Which operators carry a lower bound: 4 electrons in 4 orbitals of cyclopropenone with its C4–H6 bond stretched to 1.40 Å

Cyclopropenone (C₃H₂O, SMILES O=C1C=C1, with its heavy atoms numbered from the left), with its C4–H6 bond stretched from 1.07 to 1.40 Å. Bond lengths in Å: C2–C3, C2–C4 1.43; C3–C4 1.35. We keep 4 electrons in 4 localized RHF/6-31G orbitals, and freeze the other 24. Filled in the mean field: 1 = σ(C4–H6), 2 = π(C2–C3–C4). Empty: 3 = π*(C3–C4), 4 = σ*(C4–H6).

Let a_p and b_p remove an up and a down electron from orbital p, and E_pq = a_p†a_q + b_p†b_q. Then H = Σ h_pq E_pq + ½ Σ (pq|rs) (E_pq E_rs − δ_qr E_ps) is defined by these rounded integrals, with h_pq = h_qp and (pq|rs) = (qp|rs) = (rs|pq). Any others are set to zero. That can drop small repulsion integrals. With that and the rounding, this H is only a model of the active space. Energies are in millihartree.
h11 = −1891, h22 = −1574, h33 = −1315, h44 = −1293, h14 = −177, h23 = 187
(11|11) = 594, (11|22) = 328, (11|33) = 377, (11|44) = 574, (22|22) = 431, (22|33) = 445, (22|44) = 317, (33|33) = 498, (33|44) = 363, (44|44) = 607
(12|12) = 16, (13|13) = 31, (14|14) = 157, (23|23) = 124, (24|24) = 9, (34|34) = 18
(11|14) = 33, (11|23) = −105, (22|14) = 77, (22|23) = 2, (33|14) = 99, (33|23) = −8, (44|14) = −12, (44|23) = −96
(12|13) = −21, (12|24) = 11, (12|34) = −15, (13|24) = −15, (13|34) = 21, (14|23) = −40, (24|34) = −12

E₀ is the lowest energy of this finite-basis H for 4 electrons with total spin 0. ⟨H⟩ is linear in the moments γ_pq = ⟨E_pq⟩ and Γ(pq|rs) = ⟨E_pq E_rs⟩ − δ_qr γ_ps, the spin-free one- and two-electron reduced density matrices (RDMs). As H is real, we can take the state to be real, with γ_pq = γ_qp and Γ(pq|rs) = Γ(rs|pq) = Γ(qp|sr). Minimizing ⟨H⟩ over all values of the moments that meet a chosen set of necessary conditions is a semidefinite program, and gives a lower bound (the variational 2-RDM method, or bootstrap).

Our operators are the excitations E_pq, the triplet excitations M_pq = √6 b_p†a_q, the singlet pairs S_pq = b_q a_p + b_p a_q, the triplet pairs T_pq = √6 a_q a_p, the hole pairs S† and T†, and c_p = √2 a_p and c†. The square roots only clear fractions. Averaging a state over all directions of its spin leaves γ and Γ unchanged, so we always do so, for trial states too. Then γ and Γ determine the averages of our operators' products. Normal ordering gives
⟨E_pq†E_rs⟩ = δ_pr γ_qs + Γ(qp|rs)
⟨M_pq†M_rs⟩ = 3δ_pr γ_qs − Γ(qp|rs) − 2Γ(qs|rp)
⟨S_pq†S_rs⟩ = Γ(pr|qs) + Γ(ps|qr)
⟨T_pq†T_rs⟩ = Γ(pr|qs) − Γ(ps|qr)
For holes, add 2δ_pq w_rs + 2δ_rs w_pq − δ_ps w_rq − δ_rq w_ps to each Γ(pq|rs), where w = δ − γ.

The N-representability conditions that we impose are:
- Sum rules, two for the number of electrons and one for the total spin: R = Σ γ_pp − 4, R_pq = Σ_r Γ(pq|rr) − 3γ_pq and V_pq = Σ_r Γ(pr|rq) are zero.
- Box bounds: 0 ≤ γ_pp ≤ 2, 0 ≤ Γ(pp|qq) ≤ 4, and any other γ is within ±1 and Γ within ±2.
- ⟨A†A⟩ ≥ 0 for each single operator A above.
- The square O†O has ⟨O†O⟩ ≥ 0 for every real combination O of the operators in a chosen basis, so that their moment matrix ⟨A†B⟩ is positive semidefinite. It has a block for each type of operator, and the constant 1 counts as type E. Complete blocks give the P (S, T), Q (S†, T†) and G (E, M) conditions.

This H is small enough to diagonalize, so we do that first. To make a trial state, we take the main kets of the exact lowest state, and optimize and round their amplitudes. This trial state, which we don't normalize, gives an upper bound. In its kets, pq creates the singlet pair a_p†b_q† + a_q†b_p†, and pp creates a_p†b_p†.
ψ = 100|11 22⟩ − 16|11 33⟩ − 13|22 44⟩ − 3|12 34⟩ − 2|22 33⟩ + 2|33 44⟩
Its energy is U ≈ −4669.119, and its correlation energy, counted from its first ket, is 44. The orbitals hold 1.96, 1.95, 0.05 and 0.04 electrons. By the gap we mean U minus the lower bound, and by a gain or loss a rise or fall of the lower bound. We also use E₀ to judge our progress and decide when to stop.

We start with all 73 operators in the basis. The bound is then −4671.739, and the gap is 2.620. Adding the T1 and T2 conditions as well, ⟨O†O + OO†⟩ ≥ 0 for every cubic O, would leave 0.340. The question is which of our operators the bound needs, if we let the gap grow to a limit of about 6.6. Choices are made before rounding, and ties or very near ties are broken arbitrarily. Gains, losses and computed bounds follow from the rounded gaps, so a very small gain or loss shows as zero. Moments, matrix entries, weights and other diagnostics are each rounded from unrounded values, so they can disagree in the last digits, or show as zero when small. Numbers are computed in floating point unless they are called proved. Proved bounds are rounded outwards, and the windows between them come from the printed numbers, as do percentages. By the minimizer we mean the optimal moments, taken near their analytic centre if they aren't unique.

Leaving aside the smallest blocks:
block | operators | gap without it | gap with no other block
E | 17 | 40.5 | 39.4
M | 16 | 6.79 | 52.1
S | 10 | 3.56 | 322
S† | 10 | 3.46 | 337
T | 6 | 2.620 | 3146
T† | 6 | 2.620 | 3146

The dual solution is a certificate: it writes ⟨H⟩ as the bound plus nonnegative terms, such as weighted squares. A term's slack is its value in ψ, so the slacks add up to the gap and show where the bound, or ψ, falls short. In a tight certificate, an operator's square can therefore have a large weight only if the operator nearly annihilates ψ. A certificate's split into squares isn't unique, so squares that we quote in different places can come from different splits.

These are some of the certificate's main squares:
weight | operator | slack
259 | E14 + 0.41 E33 + 0.37 E22 − 0.78 + … | 0.31
128 | E23 + 0.98 E22 + 0.97 E33 − 1.97 + … | 0.26
91 | S33 − 0.22 S23 + 0.16 S22 + 0.11 S44 + … | 0.09
61 | S11† + 0.31 S14† + 0.16 S22† − 0.14 S23† + … | 0.06
51 | M14 − 0.21 M23 − 0.14 M41 − 0.14 M33 + … | 0.05
40 | E34 − 0.83 E21 + 0.38 E12 − 0.28 E43 + … | 0.87
10 | S44 − 0.44 S23 + 0.22 S14 + 0.14 S11 + … | 0.04
8.6 | S22† + 0.17 S33† + 0.12 S14† − 0.03 S44† | 0.03
The sum E22 + E33 counts the electrons in π(C2–C3–C4) and π*(C3–C4) together, and that number fluctuates much less than its parts: its variance is 0.0015 in ψ, against 0.10 for E33 alone.
The sum E22 + E33 counts the electrons in π(C2–C3–C4) and π*(C3–C4) together, and that number fluctuates much less than its parts: its variance is 0.0015 in ψ, against 0.10 for E22 alone.
To see why S33 and S22 go together, note that S33|11 33⟩ = S22|11 22⟩. These kets have amplitudes −16 and 100 in ψ, so they cancel in S33 + 0.16 S22. Its square averages to 0.0016 in ψ, against 0.10 for S33 alone.

We first remove the whole of blocks T†, c and c†, which leaves a gap of 2.620. We then try removing each operator in turn, and drop E13, E42, E44, M12, M13, M21, M22, M24, M31, M34, M42, M43, S12, S13, S24, S34, S13†, T12, T13, T24 and T34, which add little. That leaves a gap of 2.622. From here we remove one operator at a time. Removing an operator is like adding an infinite ε to its diagonal entry in the moment matrix. As ε grows, the bound falls at the rate Z, the operator's diagonal entry in the certificate's Gram matrix. But Z shrinks as other operators take over, at first over the range r = −Z/(dZ/dε). So Zr is a rough guide to the loss. It is usually too low, and far too low if the others can't take over fully. One extra solve gives Z and r for every operator, from the interior-point solver's Hessian on the central path at a barrier weight of gap/200. The first time, we try every removal by solving again. After that we try the four with the least Zr, five at random, and those that lost least when last tried. We take the one that loses least, and the tables show it with a random sample of the others that we tried.

Next we remove S24†, which leaves a gap of 2.632.

With 37 operators left, the gap is 2.632. We try 8 removals.
operator | Z | r | Zr | loss
E11 | 0.47 | 0.051 | 0.024 | 0.017
E24 | 4.8 | 0.0053 | 0.025 | 0.022
E31 | 0.018 | 1.1 | 0.020 | 0.019
E33 | 149 | 0.010 | 1.5 | 0.88
E43 | 11 | 0.0089 | 0.10 | 0.296
S22 | 0.84 | 0.083 | 0.070 | 0.245
S12† | 62 | 0.024 | 1.5 | 0.58
S23† | 20 | 0.0013 | 0.026 | 1.57
We remove E11, which counts the electrons in σ(C4–H6). That makes M23 matter more: its loss rises from 1.05 to 3.94.

With 36 operators left, the gap is 2.649. We try 12 removals, and show 5.
operator | Z | r | Zr | loss
E24 | 6.0 | 0.010 | 0.060 | 4.21
E31 | 0.021 | 1.2 | 0.025 | 0.025
E32 | 4.5 | 0.35 | 1.6 | 15.73
S23† | 20 | 0.0013 | 0.026 | 1.69
T14 | 40 | 0.0021 | 0.084 | 0.57
We remove E31, which moves an electron from σ(C4–H6) to π*(C3–C4).
The new minimizer has Γ(12|34) = 0.040 (0.033 in ψ; coefficient −30 in ⟨H⟩, counting every term with this moment) and Γ(34|43) = −0.007 (0.003 in ψ; coefficient 18 in ⟨H⟩). For A = E34, B = E21, C = E24 and D = E31,
⟨A†A⟩ = γ44 + Γ(34|43) = 0.03246
⟨A†B⟩ = Γ(12|34) = 0.03968, ⟨B†B⟩ = γ11 + Γ(12|21) = 0.04916
⟨A†C⟩ = Γ(24|43) = 0.00004, ⟨B†C⟩ = γ14 + Γ(12|24) = −0.00177, ⟨C†C⟩ = γ44 + Γ(24|42) = 0.0074
⟨A†D⟩ = γ14 + Γ(13|34) = −0.016, ⟨B†D⟩ = Γ(12|31) = 0.010, ⟨C†D⟩ = Γ(13|24) = 0.053, ⟨D†D⟩ = γ11 + Γ(13|31) = 1.91
So O = A − 0.8B − 0.3C + 0.02D has ⟨O†O⟩ = −0.00061, against 0.022 in ψ.

With 35 operators left, the gap is 2.674. We try 9 removals, and show 7.
operator | Z | r | Zr | loss
M11 | 10 | 0.0075 | 0.075 | 0.094
M44 | 19 | 0.0060 | 0.11 | 0.257
S14 | 24 | 0.0013 | 0.031 | 0.97
S23 | 18 | 0.0018 | 0.032 | 0.154
S14† | 22 | 0.0018 | 0.040 | 0.143
S22† | 34 | 0.0029 | 0.10 | 0.81
S23† | 20 | 0.0013 | 0.026 | 1.69
We remove M11, which flips the spin in σ(C4–H6).
The new minimizer has Γ(33|33) = 0.056 (0.050 in ψ) and Γ(11|33) = 0.097 (0.101 in ψ). For A = M11 and B = M33,
⟨A†A⟩ = 3γ11 − 3Γ(11|11) = 0.002
⟨A†B⟩ = −Γ(11|33) − 2Γ(13|31) = 0.0058, ⟨B†B⟩ = 3γ33 − 3Γ(33|33) = 0.002
So O = A − B has ⟨O†O⟩ = −0.0076, against 0.021 in ψ.

With 34 operators left, the gap is 2.768. We try 11 removals, and show 7.
operator | Z | r | Zr | loss
E12 | 20 | 0.012 | 0.24 | 0.49
E22 | 131 | 0.0086 | 1.1 | 0.76
E43 | 13 | 0.016 | 0.21 | 0.46
M44 | 27 | 0.018 | 0.49 | 36.9
S14 | 24 | 0.0013 | 0.031 | 1.34
S22 | 1.1 | 0.15 | 0.17 | 0.36
S14† | 23 | 0.0014 | 0.032 | 0.185
We remove S14†, which puts a singlet pair into σ(C4–H6) and σ*(C4–H6). That makes the constant matter more: its loss rises from 0.75 to 2.41.
The new minimizer has Γ(12|42) = −0.006 (0.000 in ψ; coefficient 22 in ⟨H⟩). For A = S14†, B = S22† and C = S33†,
⟨A†A⟩ = 2 − γ11 − γ44 + Γ(11|44) + Γ(14|41) = 0.003
⟨A†B⟩ = 2Γ(12|42) = −0.012, ⟨B†B⟩ = 4 − 4γ22 + 2Γ(22|22) = 0.108
⟨A†C⟩ = 2Γ(13|43) = 0.003, ⟨B†C⟩ = 2Γ(23|23) = −0.643, ⟨C†C⟩ = 4 − 4γ33 + 2Γ(33|33) = 3.89
So O = A + B + 0.16C has ⟨O†O⟩ = −0.018, against 0.0025 in ψ.

With 33 operators left, the gap is 2.953. We try 15 removals, and show 6.
operator | Z | r | Zr | loss
E21 | 18 | 0.021 | 0.38 | 0.69
M33 | 55 | 0.015 | 0.83 | 1.06
S33 | 43 | 0.0039 | 0.17 | 84.8
S22† | 47 | 0.0058 | 0.27 | 0.82
S44† | 1.1 | 0.27 | 0.30 | 0.56
T14 | 28 | 0.0022 | 0.062 | 0.51
We remove T14, which takes a triplet pair from σ(C4–H6) and σ*(C4–H6).
The new minimizer has Γ(12|43) = 0.017 (0.002 in ψ; coefficient −30 in ⟨H⟩), Γ(13|42) = −0.014 (−0.001 in ψ; coefficient −30 in ⟨H⟩), Γ(11|44) = 0.001, Γ(14|41) = 0.001, Γ(22|33) = 0.002 and Γ(23|32) = 0.002. For O = T14 − T23,
⟨O†O⟩ = [Γ(11|44) − Γ(14|41)] + [Γ(22|33) − Γ(23|32)] − 2[Γ(12|43) − Γ(13|42)] = 0.000 + 0.000 − 0.062 = −0.062, against 0.0057 in ψ.

Next we remove T23, which leaves a gap of 3.46.

With 31 operators left, the gap is 3.46. We try 10 removals, and show 5.
operator | Z | r | Zr | loss
E12 | 23 | 0.0045 | 0.10 | 0.81
E22 | 123 | 0.0062 | 0.76 | 3.03
E43 | 14 | 0.0067 | 0.094 | 0.23
M23 | 19 | 0.0032 | 0.061 | 5.51
S23† | 17 | 0.0054 | 0.092 | 2.83
We remove E43, which moves an electron from π*(C3–C4) to σ*(C4–H6).
The new minimizer has Γ(12|42) = −0.015 (0.000 in ψ; coefficient 22 in ⟨H⟩), Γ(12|34) = 0.040 (0.033 in ψ; coefficient −30 in ⟨H⟩), γ22 = 1.943, γ33 = 0.057, γ44 = 0.041, Γ(12|21) = −1.910, Γ(24|34) = 0.001, Γ(24|42) = −0.032 and Γ(34|43) = −0.007. For O = E12 + 0.9 E24 − 0.7 E43,
⟨O†O⟩ = [γ22 + Γ(12|21)] + 0.81[γ44 + Γ(24|42)] + 0.49[γ33 + Γ(34|43)] + 1.8Γ(12|42) − 1.4Γ(12|34) − 1.26Γ(24|34) = 0.033 + 0.007 + 0.025 − 0.027 − 0.056 − 0.001 = −0.019, against 0.023 in ψ.

With 30 operators left, the gap is 3.69. We try 12 removals, and show 6.
operator | Z | r | Zr | loss
E12 | 4.4 | 0.054 | 0.24 | 0.58
M23 | 18 | 0.0037 | 0.067 | 5.53
M32 | 0.70 | 0.19 | 0.13 | 2.35
M41 | 0.77 | 0.34 | 0.26 | 1.96
S22 | 1.8 | 0.25 | 0.45 | 0.80
S23† | 17 | 0.0054 | 0.092 | 2.73
We remove E12, which moves an electron from π(C2–C3–C4) to σ(C4–H6). That makes M14 matter more: its loss rises from 1.50 to 2.37.
The new minimizer has Γ(12|42) = −0.068 (0.00 in ψ; coefficient 22 in ⟨H⟩), γ22 = 1.94, γ44 = 0.04, Γ(12|21) = −1.91 and Γ(24|42) = −0.03. For O = E24 + 0.8 E12,
⟨O†O⟩ = [γ44 + Γ(24|42)] + 0.64[γ22 + Γ(12|21)] + 1.6Γ(12|42) = 0.010 + 0.019 − 0.109 = −0.080, against 0.028 in ψ.

With 29 operators left, the gap is 4.27. We try 13 removals, and show 6.
operator | Z | r | Zr | loss
E24 | 4.6 | 0.013 | 0.060 | 18.00
E33 | 112 | 0.0061 | 0.68 | 2.54
S11 | 0.82 | 0.54 | 0.44 | 1.04
S22 | 2.0 | 0.43 | 0.86 | 43.9
S12† | 60 | 0.026 | 1.6 | 0.63
S34† | 0.39 | 1.1 | 0.43 | 0.63
We remove S12†, which puts a singlet pair into σ(C4–H6) and π(C2–C3–C4).
The new minimizer has Γ(11|22) = 3.805 (3.824 in ψ) and Γ(14|23) = 0.11 (0.06 in ψ; coefficient −80 in ⟨H⟩). For A = S12† and B = S34†,
⟨A†A⟩ = 2 − γ11 − γ22 + Γ(11|22) + Γ(12|21) = 0.001
⟨A†B⟩ = Γ(13|24) + Γ(14|23) = 0.159, ⟨B†B⟩ = 2 − γ33 − γ44 + Γ(33|44) + Γ(34|43) = 1.90
So O = A − 0.1B has ⟨O†O⟩ = −0.012, against 0.0034 in ψ.

Next we remove S34†, which leaves a gap of 4.90.

With 27 operators left, the gap is 4.90. We try 12 removals, and show 9.
operator | Z | r | Zr | loss
E14 | 161 | 0.013 | 2.1 | 35.4
E21 | 42 | 0.072 | 3.0 | 2.10
E24 | 7.6 | 0.0052 | 0.040 | 17.98
M41 | 1.3 | 0.78 | 1.0 | 6.34
S11 | 1.0 | 0.64 | 0.64 | 1.22
S23 | 7.5 | 0.0083 | 0.062 | 121.3
S23† | 17 | 0.0044 | 0.075 | 2.43
S33† | 0.73 | 0.43 | 0.31 | 0.60
S44† | 1.1 | 0.35 | 0.39 | 0.53
We remove S44†, which puts a singlet pair into σ*(C4–H6). That makes the constant matter more: its loss rises from 2.32 to 4.36.
The new minimizer has Γ(13|13) = −0.13 (−0.04 in ψ; coefficient 31 in ⟨H⟩) and Γ(24|24) = −0.05 (0.00 in ψ; coefficient 9 in ⟨H⟩). For A = S11†, B = S22†, C = S33† and D = S44†,
⟨A†A⟩ = 4 − 4γ11 + 2Γ(11|11) = 0.085
⟨A†B⟩ = 2Γ(12|12) = 0.020, ⟨B†B⟩ = 4 − 4γ22 + 2Γ(22|22) = 0.110
⟨A†C⟩ = 2Γ(13|13) = −0.258, ⟨B†C⟩ = 2Γ(23|23) = −0.63, ⟨C†C⟩ = 4 − 4γ33 + 2Γ(33|33) = 3.88
⟨A†D⟩ = 2Γ(14|14) = −0.535, ⟨B†D⟩ = 2Γ(24|24) = −0.09, ⟨C†D⟩ = 2Γ(34|34) = 0.05, ⟨D†D⟩ = 4 − 4γ44 + 2Γ(44|44) = 3.91
So O = A + 0.9B + 0.2C + 0.2D has ⟨O†O⟩ = −0.051, against 0.025 in ψ.

With 26 operators left, the gap is 5.43. We try 14 removals, and show 6.
operator | Z | r | Zr | loss
E21 | 36 | 0.075 | 2.7 | 1.94
E33 | 167 | 0.020 | 3.3 | 4.41
M14 | 95 | 0.067 | 6.4 | 7.19
M33 | 40 | 0.0080 | 0.32 | 0.88
S22† | 21 | 0.014 | 0.29 | 17.32
S33† | 0.62 | 0.54 | 0.33 | 0.59
We remove S33†, which puts a singlet pair into π*(C3–C4). That makes E22 matter more: its loss rises from 4.77 to 13.28.
The new minimizer has Γ(12|12) = −0.046 (0.01 in ψ; coefficient 16 in ⟨H⟩), Γ(13|13) = −0.13 (−0.04 in ψ; coefficient 31 in ⟨H⟩), γ11 = 1.957, γ22 = 1.939, γ33 = 0.06, Γ(11|11) = 1.957, Γ(22|22) = 1.935, Γ(23|23) = −0.32 and Γ(33|33) = 0.06. For O = S22† + 0.8 S11† + 0.2 S33†,
⟨O†O⟩ = [4 − 4γ22 + 2Γ(22|22)] + 0.64[4 − 4γ11 + 2Γ(11|11)] + 0.04[4 − 4γ33 + 2Γ(33|33)] + 3.2Γ(12|12) + 0.8Γ(23|23) + 0.64Γ(13|13) = 0.114 + 0.055 + 0.155 − 0.147 − 0.256 − 0.083 = −0.162, against 0.045 in ψ.

Every removal that we try now would take the gap past our limit, so we stop. A check of all the removals shows that the cheapest, of M33, would raise it to 6.97. We end with these 25 operators, for which the bound is −4675.14 and the gap is 6.02:
Block E: all but E11, E12, E13, E31, E42, E43 and E44
Block M: M14, M23, M32, M33, M41, M44
Block S: all but S12, S13, S24 and S34
Block S†: S11†, S22†, S23†

Losses don't add. Two operators that can stand in for each other lose more together than the sum, and two that need each other lose less. We try a random 40 of the 183 pairs that share an orbital or a block. These are the three that lose most relative to the sum, the two that lose least, and two more at random:
A | B | without A | without B | without both
E14 | S11† | 42.7 | 18.61 | 53.7
E23 | M23 | 36.6 | 7.29 | 150.1
E32 | E41 | 18.47 | 13.47 | 136.7
E34 | M23 | 19.50 | 7.29 | 87.7
M14 | S44 | 9.08 | 102.2 | 158.2
M14 | S11† | 9.08 | 18.61 | 22.70
S14 | S33 | 247.6 | 180.2 | 344

For comparison, a greedy search upwards from an empty basis picks these, with the gap after each: M11, M14, M23 and M44 → 1582; M41 → 1236; M32 → 1053; S11, S23, S33 and S44 → 730; S14 → 524; S22 → 437; E14, E23, E33 and E41 → 112.8; M22 → 71.7; E44 → 53.7; E32 → 38.2; S11† and S22† → 26.72; S33† → 17.23; S23† → 9.39; S44† → 8.30; S14† → 7.87.

For a proof in whole numbers, we take the conditions that we chose, and leave out operators or split blocks wherever that loses little. We then search for whole numbers near their sum-of-squares certificate for 20⟨H⟩, by lattice reduction and simulated annealing, having found nothing good enough for 4⟨H⟩ or 10⟨H⟩. Each Gram matrix Z below is given by its lower triangle. It is positive semidefinite, since in Gaussian elimination every pivot is positive, and so Σ Z_AB ⟨A†B⟩ ≥ 0.

1: 14703
E14: −2254 3826
E22: −7454 1144 3779
E33: −7331 1360 3717 3677
E23: −4742 −1042 2403 2242 2452
E32: −677 −376 343 305 466 98
E41: −39 571 20 58 −274 −76 92
Pivots: 14703, 3480, 0.03, 3.0, 18, 0.05, 0.11

E34: 1038
E21: −936 849
E24: −180 172 99
Pivots: 1038, 5.0, 49

M14: 1929
M33: −215 1075
M44: 693 30 394
M23: −303 0 −239 176
M41: −267 29 −97 43 37
M32: 107 5 59 −36 −15 9
Pivots: 1929, 1051, 134, 7.6, 0.03, 0.03

S14: 1940
S33: 210 1916
S44: 562 90 593
S23: −300 −86 −120 72
S22: 110 333 45 −25 61
S11: 118 155 99 −27 32 27
Pivots: 1940, 1893, 430, 22, 0.02, 0.01

S23†: 378
S11†: −183 105
S22†: −68 48 27
Pivots: 378, 16, 0.91

Single squares, with |O|² = O†O: 1788|E13|²
Sum rules: −19381 R + 6357 R11 + 752 R14 + 203 R22 − 4200 R23 + 1183 R33 + 6137 R44 − 681 V11 + 96 V14 + 152 V22 − 840 V23 − 487 V33 − 71 V44
Subtract the averages of all these from 20⟨H⟩. For example, these coefficients of 20⟨H⟩ split as follows:
Γ(12|21): 320 = 849 (E) − 529 (sum rules)
Γ(13|24): −600 = −600 (M)
Γ(13|31): 620 = 1788 (single squares) − 1168 (sum rules)
Γ(14|14): 3140 = 1142 (E) + 1602 (M) + 396 (S)
Γ(14|23): −1600 = −1300 (E) − 300 (M)
Γ(23|23): 2480 = 932 (E) + 216 (M) + 1332 (S)
The remainder is −93511 + 978Γ(11|44), which by the box bounds is at least −93511.
So E₀ ≥ −93511/20. The computed bound was −4675.14, so this shorter proof gives up 0.41.

With the trial state, we have proved −4675.55 ≤ E₀ ≤ −4669.11, a window of 6.44, or 15% of ψ's correlation energy. Our earlier diagonalization gave E₀ ≈ −4669.45, so the lower bound is off by 6.10 and the upper by 0.34.